The Hartree–Fock weight in triplet NaAs, from energy moments

NaAs has a bond of 2.74 Å, with z pointing from Na to As. Ĥ is the Coulomb Hamiltonian of 6 electrons (38 more are frozen) in 9 orbitals: 10σ² 11σ² 5π² of Hartree–Fock (ROHF) in cc-pVTZ, and the 5 virtual combinations with the largest summed exchange integrals with them. Its rounded integrals define a finite-basis problem, not the continuum one. Energies are in mEh, with totals counted from E(ROHF) = −2396.100 Eh. The spin-averaged Fock levels are 10σ −622 (88% on As), 11σ −238 (87% on As), 5π −91 (96% on As), 12σ 828, 6π 856 and 2δ 897. Percentages are uncertified weights of orbitals on atoms and, below, of vectors in excitations i → a of the ROHF determinant (only the largest are listed).

ψ is the lowest of 852 ³A₂ states (in C₂v), with energy E₀. Bound w = |⟨Φ|ψ⟩|², for the ROHF determinant Φ, from its Lanczos coefficients a_k (diagonal) and b_k, which encode its energy moments, and a sharp floor under the second level. Bounds are rounded outwards. Widths are taken from the printed bounds; other table entries, intermediate steps and diagnostics use unrounded values.

As exceptions, (V/D)², the share of the variance and the share of the slack come from the printed numbers.

The second ³A₂ level (64% 11σ → 12σ), rounded down, is β = 659. A verified Cholesky factorization of Ĥ − β plus a rank-one term proves that only ψ lies below it (this step needs the whole matrix, and is not timed below). So w is Φ's whole weight below 659. These are the heaviest excitations in ψ, each with the norm V and mean energy D of its part of ĤΦ, and the first-order weight (V/D)² (all uncertified):
excitation | coupling V | energy D | (V/D)² | weight in ψ
10σ → 2δ | 123 | 1160 | 0.011 | 0.0090
10σ 11σ → 5π 6π | 101 | 1205 | 0.0070 | 0.0054
11σ 5π → 6π 2δ | 108 | 1690 | 0.0041 | 0.0030
10σ → 12σ | 72 | 1126 | 0.0041 | 0.0029
11σ 5π → 12σ 6π | 104 | 1687 | 0.0038 | 0.0029

Their V² make up 66% of the variance, b₁² = 284.36². With a₁ = 0, Cantelli's inequality gives w ≥ 659²/(659² + 284.36²) ≈ 0.843. Next, a₂ = 1718.17, so the Ritz values are 859.085 ∓ √(859.085² + 284.36²) = −45.84 and 1764.01. As E₀ is below the first, averaging (Ĥ − 1764.01)² in Φ gives w ≤ (284.36² + 1764.01²)/1809.85² ≈ 0.975 (Gauss). For the other side, the pivots of the Lanczos matrix minus β start from d₁ = −659, with d₂ = 1718.17 − 659 + 284.36²/659 = 1181.9. Closing the chain with a* = β + b₂²/d₂ = 659 + 476.74²/1181.9 = 851.3 makes β an eigenvalue, with the levels −53.2, 659 and 1963.7 (Gauss–Radau) and the lowest eigenvector (1, −0.1871, 0.0986). No spectrum with these moments has less weight below β (Chebyshev–Markov–Stieltjes), so w ≥ 1/(1 + 0.1871² + 0.0986²) ≈ 0.957.

Repeating this for 6 steps (2 ms to find a_k and b_k), the lowest levels also enclose E₀ (Lehmann, Ritz). The last column uses the uncertified w = 0.96959:
k | a_k | b_k | d_k | a* | E₀ ≥ | E₀ ≤ | w ≥ | w ≤ | width/(1 − w)
1 | 0 | 284 | −659 | 536 | −122.8 | 0 | 0.843 | 1 | 5.2
2 | 1718 | 477 | 1182 | 851 | −53.2 | −45.8 | 0.957 | 0.975 | 0.59
3 | 2354 | 936 | 1502 | 1242 | −49.5 | −48.3 | 0.9673 | 0.9709 | 0.12
4 | 2641 | 873 | 1399 | 1203 | −48.94 | −48.78 | 0.96914 | 0.96978 | 0.021
5 | 3283 | 1036 | 2080 | 1175 | −48.850 | −48.830 | 0.969522 | 0.969618 | 0.0032
6 | 3467 | 1426 | 2292 | 1546 | −48.8394 | −48.8358 | 0.969576 | 0.969597 | 0.00069

At k = 3, 64% of the slack is in the lower bound, whose spectrum puts 0.0080 at 659. The true second level has 1.5×10⁻⁶, and the heaviest excited levels have 0.011 at 1207 (49% 10σ 11σ → 5π 6π), 0.0045 at 1731 (38% 11σ 5π → 12σ 6π) and 0.0038 at 1797 (22% 11σ² → 2δ²), uncertified. Lowering β to 305 or 93 would leave w ≥ 0.960 or 0.922. Knowing E₀ = −48.84 would give Eckart's w ≥ 659/707.84 ≈ 0.931, and Gordon's w ≤ 1/(1 + (48.84/284.36)²) ≈ 0.972, and then [0.9674, 0.9699] at k = 2, [0.96925, 0.96962] at k = 3 and [0.969544, 0.969592] at k = 4.

Varying Na–As, with new orbitals each time:
Na–As | b₁ | a₂ | b₂ | β | w ≥ (Cantelli) | w at k = 2 | w later | heaviest excitation
2.40 Å | 287 | 1736 | 482 | 678 | 0.847 | [0.957, 0.975] | [0.9674, 0.9708] at k = 3 | 0.89% 10σ → 2δ
2.74 Å | 284 | 1718 | 477 | 659 | 0.843 | [0.957, 0.975] | [0.9673, 0.9709] at k = 3 | 0.90% 10σ → 2δ
3.20 Å | 281 | 1702 | 475 | 626 | 0.832 | [0.956, 0.975] | [0.9671, 0.9709] at k = 3 | 0.92% 10σ → 2δ
3.70 Å | 278 | 1690 | 477 | 592 | 0.819 | [0.954, 0.975] | [0.9667, 0.9710] at k = 3 | 0.95% 10σ → 2δ
4.40 Å | 275 | 1678 | 481 | 553 | 0.801 | [0.952, 0.976] | [0.9661, 0.9710] at k = 3 | 0.97% 10σ → 2δ